An acceptor in a spherical valence band without spin–orbit coupling in an exchange field

The Luttinger parameters are γ₁ = 1 and γ₂ = γ₃ = 0.2. With spin-1 matrices J, in effective atomic units, H = 0.9p² − 0.6(p·J)² − J_z − 1/r. Enclose E, the lowest level with F_z = L_z + J_z = 2 and odd parity, in the 3D continuum.

Bounds are rounded outwards (lower ones down, upper ones up). Gaps and percentages come from the printed numbers.

The bands' inverse masses are 0.6 and 1.8. At p = 0 the states J_z = 1, 0, −1 have energies −1, 0 and 1, so the lowest edge is E₀ = −1. The kinetic energy is ½p·Gp for a 9×9 matrix G, whose symmetric choice has eigenvalues 0 (×3), 1.2 (×5) and 3. The momenta commute, so 0.6iε_abc J_c can be added to G_ab for free, which makes them 0.6 (×8) and 4.2.

The kinetic energy is at least 0.3p², and the sector's lowest Coulomb level has n = 2, so E ≥ −1/(2·0.6·2²) − 1 ≥ −1.2084. From above, the trial function r e^(−λr) with nℓ, m, spin = 2p, 1, 1 has ⟨H⟩ = 0.54λ² − 0.5λ − 1, and λ = 0.46 gives E ≤ −1.1157.

To prove E ≥ ε, show that H − ε has no negative eigenvalue. For a share t of the kinetic energy, write H − ε = [t(p² + λ²)/2 − 1/r] + W. The bracket is diagonal in the Sturmians, which are Coulomb functions with the common exponent λ and ⟨1/r⟩ = 1. Its entries are tλn − 1, with n = radial nodes + ℓ + 1, so only the first few are negative. W is a sum of squares ‖Xψ‖². Projecting each Xψ on a few Sturmians can only lower it, and leaves a finite matrix (Bazley–Fox).

Take t = 0.59, λ = 0.74 and ε = −1.1616, so that W = ½p·(G − 0.59)p + diag(0.000058, 1.000058, 2.000058). Drop the last term, which is positive. Let c₁ to c₆ be ψ's coefficients on (nℓ, m, spin) = (2p, 1, 1), (3p, 1, 1), (4p, 1, 1), (4f, 3, −1), (4f, 2, 0), (4f, 1, 1). The bracket is nonnegative on all others, and on these it gives
  −0.1268c₁² + 0.3098c₂² + 0.7464c₃² + 0.7464c₄² + 0.7464c₅² + 0.7464c₆².
Projected on n ≤ 3, the term in p·(G − t)p adds
  0.3026(c₁ + 0.004076c₂ − 0.3136c₃ + (135/92)c₄ − (45√3/92)c₅ + (9√15/92)c₆)²
  + 0.003695(c₂ + (√10/5)c₃ − (24/49)c₄ + (8√3/49)c₅ − (8√15/245)c₆)²
  + 0.001850(c₃)²
  + 0.01914(c₄ − 0.4100c₅ + 0.1833c₆)²
  + 0.006864(c₅ − 0.08559c₆)²
  + 0.005762(c₆)².
The sum has the diagonal 0.176, 0.314, 0.779, 1.42, 0.974, 0.796. Eliminating c₆ down to c₁ gives the pivots 0.796, 0.962, 1.24, 0.763, 0.313, 0.0095. With no negative pivots, E ≥ −1.1616.

Now every square is projected on n ≤ N + 1 and ℓ ≤ max ℓ + 1. The upper bound is Rayleigh–Ritz's on n ≤ N, with its own λ, and both are checked in interval arithmetic.
N | max ℓ | functions | λ | t | lower | upper | gap/binding | seconds, given λ
2 | 1 | 1 | 0.75 | 0.56 | −1.161 | −1.1156 | 0.37 | 0.05
3 | 2 | 2 | 0.75 | 0.46 | −1.1306 | −1.1157 | 0.12 | 0.04
4 | 3 | 6 | 0.8 | 0.39 | −1.1251 | −1.1218 | 0.027 | 0.04
6 | 5 | 17 | 0.8 | 0.38 | −1.12340 | −1.12306 | 0.0028 | 0.04
8 | 6 | 31 | 1 | 0.24 | −1.123223 | −1.123167 | 4.5e-4 | 0.05
11 | 7 | 64 | 1.2 | 0.17 | −1.1231994 | −1.1231923 | 5.8e-5 | 0.05
15 | 8 | 104 | 1.2 | 0.17 | −1.12319488 | −1.12319397 | 7.4e-6 | 0.07
21 | 9 | 200 | 1.5 | 0.1 | −1.123194197 | −1.123194118 | 6.4e-7 | 0.1
The binding energy obeys 0.123194118 ≤ E₀ − E ≤ 0.123194197, and relative gaps use its lower end. The earlier lower bounds fall short of the best upper one by 69% (heaviest mass) and 31% (the worked projection).

Keeping only the lowest angular momenta, at N = 11 and the same λ, with t searched afresh:
max ℓ | its weight in ψ at N = 21 (uncertified) | lower | upper
1 | 0.9778 | −1.169 | −1.1157
3 | 0.0219 | −1.12357 | −1.123094
5 | 2.5e-4 | −1.1232019 | −1.1231914

The best Ritz function's moments (uncertified), with the first trial's in brackets, are ⟨1/r⟩ ≈ 0.255 (0.230), ⟨r⟩ ≈ 4.98 (5.43), ⟨p²⟩ ≈ 0.270 (0.212), ⟨J_z⟩ ≈ 0.996 (1.00) and ⟨J_z²⟩ ≈ 0.998 (1.00).

Varying the coefficient of −J_z:
coefficient of −J_z | E₀ | binding at least | at most
0 | 0 | 0.15599 | 0.15601
0.5 | −0.5 | 0.12706 | 0.12707
1 | −1 | 0.12319 | 0.12320
2 | −2 | 0.12084 | 0.12085
4 | −4 | 0.11953 | 0.11954

The sector's lowest level of H + gJ_z is concave in g, and its slope is the mean ⟨J_z⟩. So the chords between lower bounds at ±g and E ≤ −1.123194118 enclose that mean.
g | lower at g | lower at −g | mean ≥ | ≤
0.3 | −0.824969396 | −1.422151654 | 0.9940 | 0.9966
0.03 | −1.093329027 | −1.153066198 | 0.99550 | 0.99574
0.003 | −1.120207363 | −1.126181098 | 0.995585 | 0.995660